A lower bound from an effective Hamiltonian: one S–H σ bond and two lone pairs of the cation O=[SH+] with its S–H bond stretched to 3.50 Å

The cation HOS⁺ (SMILES O=[SH+]), with its S–H bond stretched from 1.45 to 3.50 Å. We keep 6 electrons in 4 atom-centred combinations of RHF/6-31G* orbitals, and freeze the other 18. They are 1 = s(S), 2 = p(S→H), 3 = s(H), 4 = p(O).
H = Σ h_pq E_pq + ½ Σ (pq|rs) (E_pq E_rs − δ_qr E_ps), where E_pq = a†_p↑ a_q↑ + a†_p↓ a_q↓. It is defined by these rounded integrals, in millihartree, with h_pq = h_qp and (pq|rs) = (qp|rs) = (rs|pq). Any others are small, and are set to zero.
h11 = −2957, h22 = −2539, h33 = −1388, h44 = −2670, h12 = −40, h13 = −4, h14 = 9, h23 = 9, h24 = −145, h34 = 11
(11|11) = 580, (11|22) = 484, (11|33) = 154, (11|44) = 288, (22|22) = 488, (22|33) = 166, (22|44) = 318, (33|33) = 657, (33|44) = 135, (44|44) = 792
(12|12) = 100, (14|14) = 2, (23|23) = 1, (24|24) = 6, (34|34) = 1
(11|12) = −11, (11|13) = −2, (11|14) = 2, (11|23) = −5, (11|24) = −5, (11|34) = −3, (22|12) = 13, (22|13) = −1, (22|14) = −1, (22|23) = −5, (22|24) = 5, (22|34) = −3, (33|12) = 23, (33|13) = −3, (33|14) = −2, (33|23) = −9, (33|24) = −2, (33|34) = 10, (44|12) = −2, (44|14) = −1, (44|23) = −7, (44|24) = 10, (44|34) = 5
(12|13) = −1, (12|14) = −7, (12|23) = 2, (12|24) = −1, (23|24) = −1, (24|34) = −1

The aim is a lower bound on the lowest singlet level from a small matrix. The search is for the few configurations that have to be treated exactly. The exact low levels and their states were computed first, by diagonalization. No proof relies on them, but they were used to pose the problem, and help to choose where to start, which bounds to try or keep and when to stop. A ket such as |2ud2⟩ is the normalized, spin-adapted configuration with those occupations n1, n2, …, where u and d are single electrons that raise and lower the running spin by ½ (Condon–Shortley phases, creators in orbital order). Numbers are shown rounded, so 0.00 need not be exactly zero, and bounds are rounded outwards. Any number whose inputs aren't all shown comes from unrounded values, and a list of the lowest or largest may stop within a tie.

Setting up
E₁ ≤ E₂ ≤ … are the levels of H on the 10 singlet configurations of 6 electrons.
Measure energies from ⟨2ud2|H|2ud2⟩ = −10419. The mean field of |2ud2⟩, F_pq = h_pq + Σ_r n_r [(pq|rr) − ½(pr|rq)], has F11 = −1215, F22 = −631.5, F33 = −317, F44 = −854.5, F12 = −25.5, F13 = −9.5, F23 = −20, F24 = −137.5 and F34 = 12.5, with the rest at most 7.5 in size.
The lowest diagonal energies:
  |2ud2⟩ at 0
  ⟨2202|H|2202⟩ = F22 − F33 + ½(22|22) + ½(33|33) − (22|33) − (23|23) = −631.5 + 317 + ½·488 + ½·657 − 166 − 1 = 91 (s(H) → p(S→H))
  ⟨22ud|H|22ud⟩ = F22 − F44 + ½(22|22) − (22|44) − 1.5(23|23) + ½(24|24) + 1.5(34|34) = −631.5 + 854.5 + ½·488 − 318 − 1.5 + ½·6 + 1.5 = 152 (p(O) → p(S→H))
  |u2d2⟩ at 392, |2022⟩ at 720

Round 1
Gershgorin's theorem, with positive weights w, comes from a square (w_g c_f ± w_f c_g)² in the amplitudes of each two coupled configurations. Outside a chosen model space, it puts H above the diagonal matrix G_f = H_ff − R_f/w_f, with R_f = Σ |H_fg| w_g over the others outside. If the model space has m configurations, then by min-max level m + 1 is at least the lowest row G_f.
Take |2ud2⟩ as the model space. To reach a target t, start at w = 1 and keep raising each weight to the first whole number above R_f/(H_ff − t).
Take the target t = 0.5 H_ff + 40, the best for the fold below of nine that were tried, each raised by bisection as far as limited weights allow. Four rows fall short, the worst needing 23/5.5 = 4.2 for |2202⟩, 62/36 = 1.7 for |22ud⟩ and 451/329.5 = 1.4 for |2u2d⟩. The weights settle at 21 for |2202⟩; 9 for |22ud⟩; 5 for |2u2d⟩; 4 for |2022⟩; 3 for |u2d2⟩; 2 for |2220⟩; 1 elsewhere. For example:
  |2202⟩: 91 − (7.1·9 to |22ud⟩ + 14·3 to |u2d2⟩ + 6 to 2 others)/21 = 86
Solving numerically puts the best energy e for the fold below near −94. For comparison, first take e = 0.
Let i and j run over a model space, and on the span of the other configurations let H be at least a diagonal matrix with entries b_f > e. Completing the square in their amplitudes folds them into the effective Hamiltonian M_ij = H_ij − Σ_f H_if H_fj/(b_f − e) (Löwdin's partitioning). As H − e has no more negative eigenvalues than M − e, and M falls as e rises, level k is at least the lesser of e and M's k-th eigenvalue.
Fold into |2ud2⟩, with b_f = 0.5 H_ff + 40 and e = 0. The largest terms:
  |22ud⟩: coupling 135; H_ff = 152, b_f − e = 116
  |2202⟩: coupling −25; H_ff = 91, b_f − e = 85.5
  |2022⟩: coupling −31; H_ff = 720, b_f − e = 400
  |u2d2⟩: coupling 19; H_ff = 392, b_f − e = 236
Then:
  M11 = 0 − 135²/116 − 25²/85.5 − 31²/400 − … = −169.83
So E₁ ≥ −169.9. As e falls from 0, M rises at the rate Σ H_1f²/(b_f − e)² = 1.46 at first, so the two meet below −170/2.46 = −69, rounded up.
Fold into |2ud2⟩, with b_f = 0.5 H_ff + 40 and e = −94. The largest terms:
  |22ud⟩: coupling 135; H_ff = 152, b_f − e = 210
  |2202⟩: coupling −25; H_ff = 91, b_f − e = 179.5
  |2022⟩: coupling −31; H_ff = 720, b_f − e = 494
  |u2d2⟩: coupling 19; H_ff = 392, b_f − e = 330
Then:
  M11 = 0 − 135²/210 − 25²/179.5 − 31²/494 − … = −94.43
So E₁ ≥ −94.5.
A configuration with the coupling v to M's eigenvector costs the bound v²/(b_f − e), against a second-order estimate of v²/(H_ff − e). Moving it into the model space should save about the difference, but moving in a low configuration may instead raise every b_f.
Candidates:
  |22ud⟩: H_ff = 152, v = 135, cost 87, estimate 74
  |2202⟩: H_ff = 91, v = −25.5, cost 3.6, estimate 3.5
  |2022⟩: H_ff = 720, v = −31, cost 2.0, estimate 1.2
Moving in each one, with a new scan of the targets for each:
  |22ud⟩, with t = 0.6 H_ff + 30: E₁ ≥ −86.73
  |2202⟩, with t = 0.3 H_ff + 100: E₁ ≥ −87.59
  |2022⟩, with t = 0.6 H_ff + 30: E₁ ≥ −92.74

Round 2
Take |2ud2⟩ and |22ud⟩ as the model space.
Take the target t = 0.6 H_ff + 30. Three rows fall short, needing 16/6.4 = 2.5 for |2202⟩, 325/258 = 1.3 for |2022⟩ and 432/266 = 1.6 for |2u2d⟩. The weights settle at 24 for |2u2d⟩; 21 for |2022⟩; 12 for |2202⟩; 10 for |2220⟩; 4 for |0222⟩; 3 for |u2d2⟩; 2 for |u22d⟩ and |ud22⟩. For example:
  |2u2d⟩: 739 − (201·21 to |2022⟩ + 208·10 to |2220⟩ + 66 to 3 others)/24 = 474
Fold into |2ud2⟩ and |22ud⟩, with b_f = 0.6 H_ff + 30 and e = −86.73. The largest terms:
  |2202⟩: couplings −25, 7.1; H_ff = 91, b_f − e = 171
  |2u2d⟩: couplings −19, 19; H_ff = 739, b_f − e = 560
  |2022⟩: couplings −31, 1.4; H_ff = 720, b_f − e = 549
  |u2d2⟩: couplings 19, −7; H_ff = 392, b_f − e = 352
  |ud22⟩: couplings 14, 0; H_ff = 1221, b_f − e = 849
Then:
  M11 = 0 − 25²/171 − 31²/549 − 19²/352 − … = −7.45
  M22 = 152 − 19²/560 − 7.1²/171 − 13²/783 − … = 150.49
  M12 = 135 + 25·7.1/171 + 19·19/560 + 19·7/352 + … = 137.13
M's lower triangle:
  |2ud2⟩: −7.45
  |22ud⟩: 137.13, 150.495
Its eigenvalues are −86.72 and 229.77. So E₁ ≥ −86.73.
The eigenvector for E₁ is (0.87, −0.50). Candidates:
  |2202⟩: H_ff = 91, v = −25.6, cost 3.8, estimate 3.7
  |2u2d⟩: H_ff = 739, v = −26, cost 1.2, estimate 0.82
  |2022⟩: H_ff = 720, v = −27.64, cost 1.4, estimate 0.95
  |u2d2⟩: H_ff = 392, v = 19.95, cost 1.1, estimate 0.83
Moving in each one, with a new scan of the targets for each:
  |2202⟩, with t = 0.3 H_ff + 260: E₁ ≥ −86.15
  |2u2d⟩, with t = 80: E₁ ≥ −86.76
  |2022⟩, with t = 0.7 H_ff + 20: E₁ ≥ −86.84
  |u2d2⟩, with t = 0.6 H_ff + 30: E₁ ≥ −86.24

Round 3
Take |2ud2⟩, |22ud⟩ and |2202⟩ as the model space.
Take the target t = 0.3 H_ff + 260. Three rows fall short, needing 57/14.4 = 4.0 for |u2d2⟩, 324/244 = 1.3 for |2022⟩ and 432/257 = 1.7 for |2u2d⟩. The weights settle at 12 for |2u2d⟩; 11 for |2022⟩; 8 for |u2d2⟩; 4 for |2220⟩; 2 for |0222⟩; 1 elsewhere. For example:
  |2u2d⟩: 739 − (201·11 to |2022⟩ + 208·4 to |2220⟩ + 33 to 3 others)/12 = 483
Fold into |2ud2⟩, |22ud⟩ and |2202⟩, with b_f = 0.3 H_ff + 260 and e = −86.15. The largest terms:
  |2220⟩: couplings 1.4, 14, 1; H_ff = 1390, b_f − e = 763
  |2u2d⟩: couplings −19, 19, 0; H_ff = 739, b_f − e = 568
  |2022⟩: couplings −31, 1.4, 1; H_ff = 720, b_f − e = 562
  |u2d2⟩: couplings 19, −7, −14; H_ff = 392, b_f − e = 464
  |ud22⟩: couplings 14, 0, 0; H_ff = 1221, b_f − e = 712
Then:
  M11 = 0 − 31²/562 − 19²/464 − 19²/568 − … = −3.42
  M22 = 152 − 19²/568 − 14²/763 − 13²/679 − … = 150.74
  M33 = 91 − 14²/464 − 1²/562 − 1²/763 = 90.57
  M12 = 135 + 19·19/568 + 19·7/464 + 31·1.4/562 + … = 135.97
  M13 = −25.456 + 19·14.14/464 + 31/562 − 1.4/763 = −24.82
M's lower triangle:
  |2ud2⟩: −3.42
  |22ud⟩: 135.975, 150.74
  |2202⟩: −24.82, 6.84, 90.57
Its eigenvalues are −86.15, 93.76 and 230.28. So E₁ ≥ −86.15.

A trial state for E₁
Let ψ be the normalized lowest state in a trial space of selected configurations, with the mean μ (an upper bound), the residual r = (H − μ)ψ and the variance σ² = |r|². Select |2ud2⟩, |22ud⟩ and |2202⟩. Then μ = −82.68 and σ² = 1930. Here ψ = 0.86|2ud2⟩ − 0.50|22ud⟩ + 0.15|2202⟩.
The largest |r| are 27 on |2022⟩, 26 on |2u2d⟩ and 18 on |u2d2⟩. Add all above 10, and then any whose new residuals are above it, which takes the trial space from three to eight configurations. Then μ = −85.8 and σ² = 89.7.

Result
So E₁ lies in [−86.15, −85.8], a window of 0.35. Diagonalization gives E₁ = −85.8977 and E₂ = 93 (computed).

A second case: one S–O π bond and one lone pair of the cation O=[SH+] with its O–S bond stretched to 1.65 Å

The cation HOS⁺ (SMILES O=[SH+]), with its O–S bond stretched from 1.40 to 1.65 Å. It lies in the xy plane. We keep 4 electrons in 5 localized RHF/cc-pVDZ orbitals, and freeze the other 20. Filled in the mean field: 1 = p(O), 2 = πz(O–S). Empty: 3 = πz*(O–S), 4 = outer π(O–S), 5 = outer pz(O). Outer orbitals lie beyond the valence shells.
Now H has these integrals:
h11 = −2619, h22 = −2203, h33 = −2113, h44 = −1155, h55 = −1102, h14 = 358, h23 = −461, h25 = 209, h35 = 356
(11|11) = 792, (11|22) = 483, (11|33) = 525, (11|44) = 608, (11|55) = 568, (22|22) = 458, (22|33) = 465, (22|44) = 420, (22|55) = 444, (33|33) = 494, (33|44) = 445, (33|55) = 475, (44|44) = 514, (44|55) = 474, (55|55) = 522
(12|12) = 18, (13|13) = 22, (14|14) = 142, (15|15) = 15, (23|23) = 173, (24|24) = 9, (25|25) = 63, (34|34) = 9, (35|35) = 104, (45|45) = 21
(11|14) = −208, (11|23) = 210, (11|25) = −89, (11|35) = −176, (22|14) = −76, (22|23) = 59, (22|25) = −37, (22|35) = −88, (33|14) = −108, (33|23) = 91, (33|25) = −67, (33|35) = −113, (44|14) = −132, (44|23) = 128, (44|25) = −58, (44|35) = −120, (55|14) = −128, (55|23) = 158, (55|25) = −66, (55|35) = −136
(12|13) = 19, (12|15) = −7, (12|34) = −7, (12|45) = 17, (13|15) = −10, (13|24) = −6, (13|34) = −9, (13|45) = 17, (14|23) = −91, (14|25) = 67, (14|35) = 93, (15|24) = 10, (15|34) = 11, (15|45) = −6, (23|25) = −49, (23|35) = −97, (24|34) = 6, (25|35) = 63, (34|45) = −6

The aim is a lower bound on the lowest singlet level of one symmetry from a small matrix. The search is for the few configurations that have to be treated exactly. Again the exact levels and states were used to pose the problem, and help to choose the symmetry, where to start, which bounds to try or keep and when to stop.

Setting up
Every term of H conserves the parity of n1 + n4. E₁ ≤ E₂ ≤ … are the levels of H on the 28 singlet configurations of 4 electrons with n1 + n4 even.
Measure energies from ⟨22000|H|22000⟩ = 2h11 + 2h22 + (11|11) + (22|22) + 4(11|22) − 2(12|12) = −2·2619 − 2·2203 + 792 + 458 + 4·483 − 2·18 = −6498. The mean field of |22000⟩ has F11 = −879, F22 = −797, F33 = −328, F44 = 750, F55 = 844 and F35 = −113, with the rest at most 2 in size.
The lowest diagonal energies:
  |22000⟩ at 0
  ⟨02200|H|02200⟩ = 2F33 − 2F11 + (11|11) + (33|33) − 4(11|33) + 2(13|13) = −2·328 + 2·879 + 792 + 494 − 4·525 + 2·22 = 332 (p(O)² → πz*²)
  ⟨2ud00|H|2ud00⟩ = F33 − F22 − (22|33) + 2(23|23) = −328 + 797 − 465 + 2·173 = 350 (πz → πz*)
  ⟨20200|H|20200⟩ = 2F33 − 2F22 + (22|22) + (33|33) − 4(22|33) + 2(23|23) = −2·328 + 2·797 + 458 + 494 − 4·465 + 2·173 = 376 (πz² → πz*²)
  |udud0⟩ at 1208

Round 1
Take |22000⟩ as the model space.
Take the target t = 0.2 H_ff − 140, the best for the fold below of ten that were tried, each raised by bisection as far as limited weights allow. Eight rows fall short, the worst needing 714/406 = 1.8 for |02200⟩, 1302/420 = 3.1 for |2ud00⟩ and 1180/441 = 2.7 for |20200⟩. The weights settle at 39 for |2ud00⟩; 34 for |20200⟩; 17 for |2u00d⟩; 16 for |20u0d⟩; 15 for |u20d0⟩, |uudd0⟩ and |u02d0⟩; 2 to 13 for 20 more. For example:
  |2ud00⟩: 350 − (176·15 to |u02d0⟩ + 175·15 to |u20d0⟩ + 10805 to 16 others)/39 = −62
Fold into |22000⟩, with b_f = 0.2 H_ff − 140 and e = −285. This e is a round value near the best one, which was found numerically. The largest terms:
  |20200⟩: coupling 173; H_ff = 376, b_f − e = 220
  |uudd0⟩: coupling −147; H_ff = 1500, b_f − e = 445
  |udud0⟩: coupling 97; H_ff = 1208, b_f − e = 387
  |02020⟩: coupling 142; H_ff = 2416, b_f − e = 628
Then:
  M11 = 0 − 173²/220 − 147²/445 − 142²/628 − … = −285.6
So E₁ ≥ −285.6.
Candidates:
  |2ud00⟩: H_ff = 350, v = −1.4, cost 0.009, estimate 0.003
  |20200⟩: H_ff = 376, v = 173, cost 136, estimate 45
  |uudd0⟩: H_ff = 1500, v = −147, cost 49, estimate 12
Moving in each one, with a new scan of the targets for each:
  |2ud00⟩, with t = 0.3 H_ff − 80: E₁ ≥ −237
  |20200⟩, with t = 0.4 H_ff − 220: E₁ ≥ −149
  |uudd0⟩, with t = −60: E₁ ≥ −238

Round 2
Take |22000⟩ and |20200⟩ as the model space.
Take the target t = 0.4 H_ff − 220. Eight rows fall short, the worst needing 696/419 = 1.7 for |02200⟩, 1258/430 = 2.9 for |2ud00⟩ and 1461/1120 = 1.3 for |uudd0⟩. The weights settle at 34 for |2ud00⟩; 17 for |u20d0⟩; 15 for |2u00d⟩ and |u02d0⟩; 14 for |20u0d⟩; 13 for |uudd0⟩; 2 to 12 for 20 more. For example:
  |2ud00⟩: 350 − (175·17 to |u20d0⟩ + 176·15 to |u02d0⟩ + 8933 to 15 others)/34 = −78
Fold into |22000⟩ and |20200⟩, with b_f = 0.4 H_ff − 220 and e = −149. The largest terms:
  |2ud00⟩: couplings −1.4, 44; H_ff = 350, b_f − e = 69
  |2u00d⟩: couplings 1.4, −137; H_ff = 1323, b_f − e = 458
  |20u0d⟩: couplings −69, −140; H_ff = 1565, b_f − e = 555
  |uudd0⟩: couplings −147, −158; H_ff = 1500, b_f − e = 529
  |udud0⟩: couplings 97, 77; H_ff = 1208, b_f − e = 412
Then:
  M11 = 0 − 147²/529 − 97²/412 − 142²/895 − … = −125.0
  M22 = 376 − 158²/529 − 137²/458 − 140²/555 − … = 131.2
  M12 = 173 − 147·158/529 − 97·77/412 − 69·140/555 + … = 81.6
M's lower triangle:
  |22000⟩: −125.0
  |20200⟩: 81.6, 131.2
Its eigenvalues are −148.8 and 155.0. So E₁ ≥ −149.
The eigenvector for E₁ is (0.96, −0.28). Candidates:
  |2ud00⟩: H_ff = 350, v = −13.6, cost 2.7, estimate 0.37
  |uudd0⟩: H_ff = 1500, v = −97, cost 18, estimate 5.7
  |udud0⟩: H_ff = 1208, v = 72, cost 12, estimate 3.8
  |02200⟩: H_ff = 332, v = 16.1, cost 4.2, estimate 0.54
  |02020⟩: H_ff = 2416, v = 136, cost 21, estimate 7.2
Moving in each pair, with a new scan of the targets for each:
  |2ud00⟩ and |uudd0⟩, with t = 110: E₁ ≥ −111.3
  |2ud00⟩ and |udud0⟩, with t = 0.6 H_ff − 250: E₁ ≥ −115.5
  |2ud00⟩ and |02200⟩, with t = 0.5 H_ff − 100: E₁ ≥ −121.7
  |2ud00⟩ and |02020⟩, with t = 0.5 H_ff − 130: E₁ ≥ −113.7
  |uudd0⟩ and |udud0⟩, with t = 0.4 H_ff − 150: E₁ ≥ −126.0
  |uudd0⟩ and |02200⟩, with t = 0.5 H_ff − 260: E₁ ≥ −127.1
  |uudd0⟩ and |02020⟩, with t = 0.4 H_ff − 160: E₁ ≥ −119.0
  |udud0⟩ and |02200⟩, with t = 0.4 H_ff − 170: E₁ ≥ −131.5
  |udud0⟩ and |02020⟩, with t = 0.4 H_ff − 180: E₁ ≥ −121.9
  |02200⟩ and |02020⟩, with t = 0.4 H_ff − 190: E₁ ≥ −127.4

Round 3
Take |22000⟩, |20200⟩, |2ud00⟩ and |uudd0⟩ as the model space.
Take the target t = 110. One row falls short, needing 658/222 = 3.0 for |02200⟩. The weights settle at 3 for |02200⟩; 1 elsewhere. For example:
  |02200⟩: 332 − (191 to |0u20d⟩ + 164 to |02u0d⟩ + 303 to 8 others)/3 = 113
Fold into |22000⟩, |20200⟩, |2ud00⟩ and |uudd0⟩, with b_f = G_f and e = −111.3. The largest terms:
  |2u00d⟩: couplings 1.4, −137, −123, 93; H_ff = 1323, b_f − e = 443
  |20u0d⟩: couplings −69, −140, −126, 82; H_ff = 1565, b_f − e = 451
  |u20d0⟩: couplings −2.8, 0, −175, −86; H_ff = 1305, b_f − e = 363
  |udud0⟩: couplings 97, 77, 30, −246; H_ff = 1208, b_f − e = 571
  |u02d0⟩: couplings 0, −81, −176, −62; H_ff = 1651, b_f − e = 601
  |02020⟩: couplings 142, 0, 0, −158; H_ff = 2416, b_f − e = 1523
Then:
  M11 = 0 − 97²/571 − 142²/1523 − 69²/451 − … = −56.5
  M22 = 376 − 140²/451 − 137²/443 − 142²/1388 − … = 228.8
  M33 = 350 − 175²/363 − 176²/601 − 126²/451 − … = 105.8
  M44 = 1500 − 246²/571 − 86²/363 − 93²/443 − … = 1282.8
  M23 = 43.8 − 140·126/451 − 137·123/443 − 81·176/601 + … = −74.4
M's lower triangle:
  |22000⟩: −56.5
  |20200⟩: 133.3, 228.8
  |2ud00⟩: −37.9, −74.4, 105.8
  |uudd0⟩: −75.4, −58.9, −20.7, 1282.8
Its eigenvalues are −111.2, 71.1, 309.7 and 1291.4. So E₁ ≥ −111.3.
The eigenvector for E₁ is (0.93, −0.35, 0.05, 0.04). Candidates:
  |2u00d⟩: H_ff = 1323, v = 47, cost 5.0, estimate 1.5
  |uu0dd⟩: H_ff = 2491.5, v = −95, cost 6.7, estimate 3.5
  |02200⟩: H_ff = 332, v = 13.39, cost 0.80, estimate 0.40
  |02020⟩: H_ff = 2416, v = 127, cost 11, estimate 6.4
  |0u20d⟩: H_ff = 1571, v = 3.2, cost 0.033, estimate 0.006
Moving in each pair, with a new scan of the targets for each, but keeping equal weights where they do nearly as well:
  |2u00d⟩ and |uu0dd⟩, with t = 110: E₁ ≥ −102.0
  |2u00d⟩ and |02200⟩, with equal weights: E₁ ≥ −107.2
  |2u00d⟩ and |02020⟩, with t = 110: E₁ ≥ −102.1
  |2u00d⟩ and |0u20d⟩, with t = 0.6 H_ff − 70: E₁ ≥ −106.2
  |uu0dd⟩ and |02200⟩, with equal weights: E₁ ≥ −104.5
  |uu0dd⟩ and |02020⟩, with t = 110: E₁ ≥ −101.8
  |uu0dd⟩ and |0u20d⟩, with t = 0.6 H_ff − 90: E₁ ≥ −103.4
  |02200⟩ and |02020⟩, with t = 0.6 H_ff − 120: E₁ ≥ −102.2
  |02200⟩ and |0u20d⟩, with equal weights: E₁ ≥ −109.7
  |02020⟩ and |0u20d⟩, with t = 0.6 H_ff − 120: E₁ ≥ −102.6

Round 4
Take |22000⟩, |20200⟩, |2ud00⟩, |uudd0⟩, |uu0dd⟩ and |02020⟩ as the model space.
Take the target t = 110. One row falls short, needing 649/222 = 2.9 for |02200⟩. The weights settle at 3 for |02200⟩; 1 elsewhere. For example:
  |02200⟩: 332 − (191 to |0u20d⟩ + 164 to |02u0d⟩ + 294 to 7 others)/3 = 116
Fold into |22000⟩, |20200⟩, |2ud00⟩, |uudd0⟩, |uu0dd⟩ and |02020⟩, with b_f = G_f and e = −101.8. The largest terms:
  |2u00d⟩: couplings 1.4, −137, −123, 93, 59, 0; H_ff = 1323, b_f − e = 493
  |20u0d⟩: couplings −69, −140, −126, 82, 111, 0; H_ff = 1565, b_f − e = 553
  |u20d0⟩: couplings −2.8, 0, −175, −86, −31, 105; H_ff = 1305, b_f − e = 489
  |udud0⟩: couplings 97, 77, 30, −246, −34, 77; H_ff = 1208, b_f − e = 672
  |u02d0⟩: couplings 0, −81, −176, −62, 119, 0; H_ff = 1651, b_f − e = 710
  |0ud20⟩: couplings 0, 0, 142, 51, −114, −215; H_ff = 2736, b_f − e = 1873
  |00220⟩: couplings 0, 142, 0, −147, 0, 173; H_ff = 2732, b_f − e = 1996
Then:
  M11 = 0 − 97²/672 − 69²/553 − 77²/1847 − … = −31.1
  M22 = 376 − 137²/493 − 140²/553 − 142²/1429 − … = 246.1
  M33 = 350 − 175²/489 − 176²/710 − 123²/493 − … = 155.9
  M44 = 1500 − 246²/672 − 93²/493 − 86²/489 − … = 1329.7
  M23 = 43.8 − 137·123/493 − 140·126/553 − 81·176/710 + … = −58.5
M's lower triangle:
  |22000⟩: −31.1
  |20200⟩: 139.4, 246.07
  |2ud00⟩: −25.3, −58.47, 155.9
  |uudd0⟩: −102.5, −71.5, −19.3, 1329.7
  |uu0dd⟩: −70.4, 76.7, −16.3, 12.8, 2400.9
  |02020⟩: 128.5, −21.9, 50.2, −94.3, −112.0, 2338.9
Its lowest eigenvalues are −101.7, 128.6, 318.3, 1333.2 and 2261.4. So E₁ ≥ −101.8.
The eigenvector for E₁ is (0.93, −0.37, 0.02, 0.04, 0.04, −0.05). Candidates:
  |2u00d⟩: H_ff = 1323, v = 55.4, cost 6.2, estimate 2.2
  |udud0⟩: H_ff = 1208, v = 46, cost 3.2, estimate 1.6
  |u0udd⟩: H_ff = 2696, v = 57, cost 2.3, estimate 1.2
  |02200⟩: H_ff = 332, v = 13.2, cost 0.80, estimate 0.40
  |0u20d⟩: H_ff = 1571, v = 3.3, cost 0.036, estimate 0.007
Moving in each pair, with a new scan of the targets for each:
  |2u00d⟩ and |udud0⟩, with t = 110: E₁ ≥ −97.00
  |2u00d⟩ and |u0udd⟩, with t = 110: E₁ ≥ −97.07
  |2u00d⟩ and |02200⟩, with t = 970: E₁ ≥ −96.39
  |2u00d⟩ and |0u20d⟩, with t = 0.7 H_ff − 160: E₁ ≥ −97.64
  |udud0⟩ and |u0udd⟩, with t = 110: E₁ ≥ −97.54
  |udud0⟩ and |02200⟩, with t = 0.6 H_ff − 20: E₁ ≥ −98.11
  |udud0⟩ and |0u20d⟩, with t = 0.6 H_ff − 40: E₁ ≥ −98.43
  |u0udd⟩ and |02200⟩, with t = 780: E₁ ≥ −96.26
  |u0udd⟩ and |0u20d⟩, with t = 0.7 H_ff − 170: E₁ ≥ −97.45
  |02200⟩ and |0u20d⟩, with t = 860: E₁ ≥ −98.08

Round 5
Take |22000⟩, |20200⟩, |2ud00⟩, |uudd0⟩, |uu0dd⟩, |02020⟩, |u0udd⟩ and |02200⟩ as the model space.
Take the target t = 780. Six rows fall short, the worst needing 604/428 = 1.4 for |udud0⟩, 820/525 = 1.6 for |u20d0⟩ and 821/543 = 1.5 for |2u00d⟩. The weights settle at 3 for |udud0⟩, |u20d0⟩, |2u00d⟩ and |20u0d⟩; 2 for |02u0d⟩, |0u20d⟩ and |u02d0⟩; 1 elsewhere. For example:
  |2u00d⟩: 1323 − (161·3 to |20u0d⟩ + 117·3 to |u20d0⟩ + 739 to 10 others)/3 = 799
Fold into |22000⟩, |20200⟩, |2ud00⟩, |uudd0⟩, |uu0dd⟩, |02020⟩, |u0udd⟩ and |02200⟩, with b_f = G_f and e = −96.26. The largest terms:
  |2u00d⟩: couplings 1.4, −137, −123, 93, 59, 0, 111, 0; H_ff = 1323, b_f − e = 895
  |20u0d⟩: couplings −69, −140, −126, 82, 111, 0, 98, 0; H_ff = 1565, b_f − e = 1131
  |20002⟩: couplings 63, 104, 89, 0, −116, 0, −161, 0; H_ff = 2612, b_f − e = 1609
  |u20d0⟩: couplings −2.8, 0, −175, −86, −31, 105, 60, −13; H_ff = 1305, b_f − e = 938
  |udud0⟩: couplings 97, 77, 30, −246, −34, 77, −10, −8; H_ff = 1208, b_f − e = 978
  |u02d0⟩: couplings 0, −81, −176, −62, 119, 0, 58, 0; H_ff = 1651, b_f − e = 882
  |0ud20⟩: couplings 0, 0, 142, 51, −114, −215, −82, −8.5; H_ff = 2736, b_f − e = 1357
  |00220⟩: couplings 0, 142, 0, −147, 0, 173, −161, 9; H_ff = 2732, b_f − e = 1958
Then:
  M11 = 0 − 97²/978 − 69²/1131 − 77²/1553 − … = −20.55
  M22 = 376 − 137²/895 − 140²/1131 − 142²/1958 − … = 299.16
  M33 = 350 − 176²/882 − 175²/938 − 123²/895 − … = 224.60
  M44 = 1500 − 246²/978 − 147²/1958 − 93²/895 − … = 1385.41
  M37 = −69.81 + 123·111/895 + 176·58/882 + 175·60/938 + … = 6.71
M's lower triangle:
  |22000⟩: −20.55
  |20200⟩: 152.89, 299.16
  |2ud00⟩: −19.55, −18.88, 224.60
  |uudd0⟩: −116.75, −109.215, −33.04, 1385.413
  |uu0dd⟩: −76.75, 47.56, −33.41, 34.17, 2415.67
  |02020⟩: 132.64, −18.68, 38.05, −108.985, −120.01, 2342.31
  |u0udd⟩: 15.72, −70.55, 6.71, 66.01, −5.07, −5.10, 2590.40
  |02200⟩: 24.18, 19.245, −30.267, 13.60, −2.52, 8.98, 2.52, 256.23
Its lowest eigenvalues are −96.25, 204.22, 257.32, 357.94 and 1389.99. So E₁ ≥ −96.26.

A trial state for E₁
Select |22000⟩, |20200⟩, |2ud00⟩, |uudd0⟩, |uu0dd⟩, |02020⟩, |u0udd⟩ and |02200⟩. Then μ = −83.2 and σ² = 16800. Here ψ = 0.93|22000⟩ − 0.34|20200⟩ + 0.05|uudd0⟩ − 0.05|02020⟩ + 0.04|2ud00⟩ + 0.03|uu0dd⟩ − 0.03|02200⟩ + ….
The largest |r| are 67 on |ud0ud⟩, 62 on |00220⟩ and 49 on |udud0⟩. Totals above each cut:
  above 50: two configurations, gain 3.2, share 50%
  above 30: five configurations, gain 7.1, share 83%
  above 20: seven configurations, gain 7.6, share 90%
  above 10: 13 configurations, gain 8.4, share 99.2%
Here the gains are second-order estimates, and the shares are parts of |r|². Add all above 20, and then any whose new residuals are above it, which takes the trial space from eight to 17 configurations. Then μ = −92.36 and σ² = 943.

Result
So E₁ lies in [−96.26, −92.3], a window of 3.96. Diagonalization gives E₁ = −92.779 and E₂ = 248 (computed).